Moment hierarchy for the spin-1/2 Heisenberg model on the triangle-decorated hexagonal close-packed lattice, J = (1, 0.8, 0.5, 1)

Spins 1/2 sit on the infinite hexagonal close-packed lattice with an extra site joined to both ends of every bond. Its 3D cell has 14 sites (A1, A2, B1 to B6, C1 to C6), and A1(1,0,0) is A1 shifted by (1,0,0) cells. Each cell's 36 bonds form four symmetry classes:
class 1, J₁ = 1: A1–A1(1,0,0), A1–A1(0,1,0), A1–A1(1,1,0), A2–A2(1,0,0), A2–A2(0,1,0), A2–A2(1,1,0) (original bonds, making sheets)
class 2, J₂ = 0.8: A1–B1, A1–B1(1,1,0), A1–B5, A1–B5(1,0,0), A1–B6, A1–B6(0,−1,0), A2–B2, A2–B2(0,−1,0), A2–B3, A2–B3(−1,0,0), A2–B4, A2–B4(−1,−1,0) (making sheets)
class 3, J₃ = 0.5: A1–A2, A1–A2(−1,0,0), A1–A2(0,1,0), A1–A2(0,0,−1), A1–A2(−1,0,−1), A1–A2(0,1,−1) (original bonds, making a connected net)
class 4, J₄ = 1: A1–C1(−1,0,−1), A1–C2, A1–C3(0,1,−1), A1–C4(0,0,−1), A1–C5(−1,0,0), A1–C6, A2–C1, A2–C2(0,−1,0), A2–C3, A2–C4, A2–C5, A2–C6 (making a connected net)
H = Σ J Sᵢ·Sⱼ counts each bond once, with ħ = 1. Bound the ground-state energy per site, e.

Bounds and proved ranges are rounded outwards (lower ends down, upper ends up). Gaps and percentages come from the printed numbers.

Let c₁, c₂, c₃, c₄ be the means of ⟨S·S⟩ over each class. Then e = (3/7)c₁ + (24/35)c₂ + (3/14)c₃ + (6/7)c₄. Adding angular momenta shows 6c₂ + 6c₄ ≥ −7/2 on a twelve-arm star, 6c₁ + 6c₂ + 6c₄ ≥ −5 on an 18-arm star, c₃ + 2c₄ ≥ −3/4 on a triangle (A1, A2, C6) and c₁ + 2c₂ ≥ −3/4 on a triangle (A1, B1, A1(−1,−1,0)). Multiplying by 3/140, 0.05, 3/14 and 9/70 and summing gives e ≥ −0.5822.

Any state bounds e from above. These repeat a unit along the given cell vectors, perhaps with commuting or disjoint gates on top, so that interval arithmetic can evaluate them on the infinite lattice.
optimized unit | repeated by | e ≤
28 unentangled spins | (1,2,0) (1,0,0) (0,0,1) | −0.2711
28 spins with 72 commuting gates exp(−iθSᶻSᶻ), one a bond, in local axes | (1,2,0) (1,0,0) (0,0,1) | −0.3458
one 14-site cluster | (1,0,0) (0,1,0) (0,0,1) | −0.3114
one 14-site cluster joined by two 4-site gates | (1,0,0) (0,1,0) (0,0,1) | −0.3352

The matrix ⟨P†Q⟩ over any list of operators is positive semidefinite in every state. A ground state averaged over symmetries keeps its energy, so entries can be equated under translations and 24 point operations, and many vanish or coincide by spin symmetries and time reversal. Optimizing over the remaining entries, or moments, is a semidefinite program, whose dual certificate is verified in interval arithmetic. Lists are centred on A1, B1 and C1, with 1 included, and reach is the sum of an operator's sites' distances from the centre, in bonds. For example, with A1, A1(1,0,0), B1 as sites 0 to 2, the matrix's real part, summed over components, includes
P \ Q | S₀ | S₁ | S₂ | iS₀×S₁ | iS₀×S₂
S₀ | 3/4 | c₁ | c₂ | −c₁ | −c₂
S₁ | c₁ | 3/4 | ⟨S₁·S₂⟩ | c₁ | 0
S₂ | c₂ | ⟨S₁·S₂⟩ | 3/4 | 0 | c₂
iS₀×S₁ | −c₁ | c₁ | 0 | 3/8 − (1/2)c₁ | (1/2)⟨S₁·S₂⟩
iS₀×S₂ | −c₂ | 0 | c₂ | (1/2)⟨S₁·S₂⟩ | 3/8 − (1/2)c₂

rung | operators added (how many at each centre) | moments | e ≥ | relative gap to −0.3458 | uncertified c₁, c₂, c₃, c₄ | seconds
1 | Sᵢ to reach 1 (25+3+3) | 33 | −0.8794 | 154% | −0.33, −0.40, 0.15, −0.58 | <0.1
2 | Sᵢ to reach 2 (177+43+43) | 348 | −0.8794 | 154% | −0.33, −0.40, 0.15, −0.58 | 0.5
3 | Sᵢ·Sⱼ on bonds to reach 2 (60+3+3) | 471 | −0.6097 | 76% | −0.09, −0.33, 0.11, −0.43 | 0.9
4 | Sᵢ×Sⱼ on bonds to reach 2 (60+3+3) | 689 | −0.4394 | 27% | −0.09, −0.23, 0.04, −0.29 | 2
5 | rank-2 SᵢSⱼ on bonds to reach 2 (60+3+3) | 689 | −0.4394 | 27% | −0.09, −0.23, 0.04, −0.29 | 1
6 | Sᵢ×Sⱼ on bonds to reach 3 (276+47+47) | 2594 | −0.4373 | 26% | −0.09, −0.23, 0.04, −0.29 | 21
Rank 2 is the symmetric traceless part of the tensor product. The levels of a six-arm star require 6c₄ ≥ −2, but rungs 1, 2 and 3 have −3.48, −3.48 and −2.58. Rung 4 has −1.74.

Starting from rung 5's −0.4394, each group of operators is either dropped or extended by one shell, and the extensions' gains were used to choose rung 6:
operators | e ≥ if dropped | next reach (how many) | moments | e ≥ if extended
Sᵢ | −0.5035 | not run | – | –
Sᵢ·Sⱼ on bonds | −0.4394 | 3 (276+47+47) | 1645 | −0.4394
Sᵢ×Sⱼ on bonds | −0.5035 | 3 (276+47+47) | 2594 | −0.4373
rank-2 SᵢSⱼ on bonds | −0.4394 | not run | – | –
Of the extensions that were run, that of Sᵢ×Sⱼ on bonds gains most, 0.0021 or 2.2% of that rung's gap. Adding Sᵢ·Sⱼ on bonds gained 0.2697 at first, but none of that is lost by dropping them now.

Rung 6 raises the −0.5822 worked out above to −0.4373, with a separate certificate that isn't printed. So −0.4373 ≤ e ≤ −0.3458, which is 0.0747 to 0.1662 below the unentangled state's −0.2711. Minimizing and maximizing a mean under rung 5 and e ≤ −0.3458 bounds it too.
symmetry-averaged mean | rung 6, uncertified | best trial state | proved range
c₁ | −0.087 | 0.089 | −0.211 to 0.243
c₂ | −0.234 | −0.247 | −0.357 to −0.050
c₃ | 0.043 | 0.110 | not run
c₄ | −0.290 | −0.278 | −0.357 to −0.121
S·S on A1–B2 (2 steps) | −0.117 | not run | ≥ −0.506
S·S on A1–C5 (2 steps) | 0.008 | not run | ≥ −0.353

At other values of J₄, rung 5 and a state with commuting gates, its repeating unit and angles chosen afresh for each row, give these bounds, beside the rung's uncertified means:
J₄ | e ≥ | e ≤ | relative gap | c₁ | c₂ | c₃ | c₄ | S·S on A1–B2
0.25 | −0.2786 | −0.2047 | 36% | −0.12 | −0.24 | −0.09 | −0.20 | 0.19
0.5 | −0.3257 | −0.2372 | 37% | −0.12 | −0.23 | −0.06 | −0.23 | 0.11
0.75 | −0.3795 | −0.2880 | 32% | −0.11 | −0.23 | −0.004 | −0.27 | −0.02
1.25 | −0.5036 | −0.4069 | 24% | −0.06 | −0.24 | 0.07 | −0.31 | −0.17
1.5 | −0.5707 | −0.4705 | 21% | −0.04 | −0.24 | 0.09 | −0.32 | −0.20
2 | −0.7104 | −0.6010 | 18% | 0.01 | −0.24 | 0.11 | −0.33 | −0.22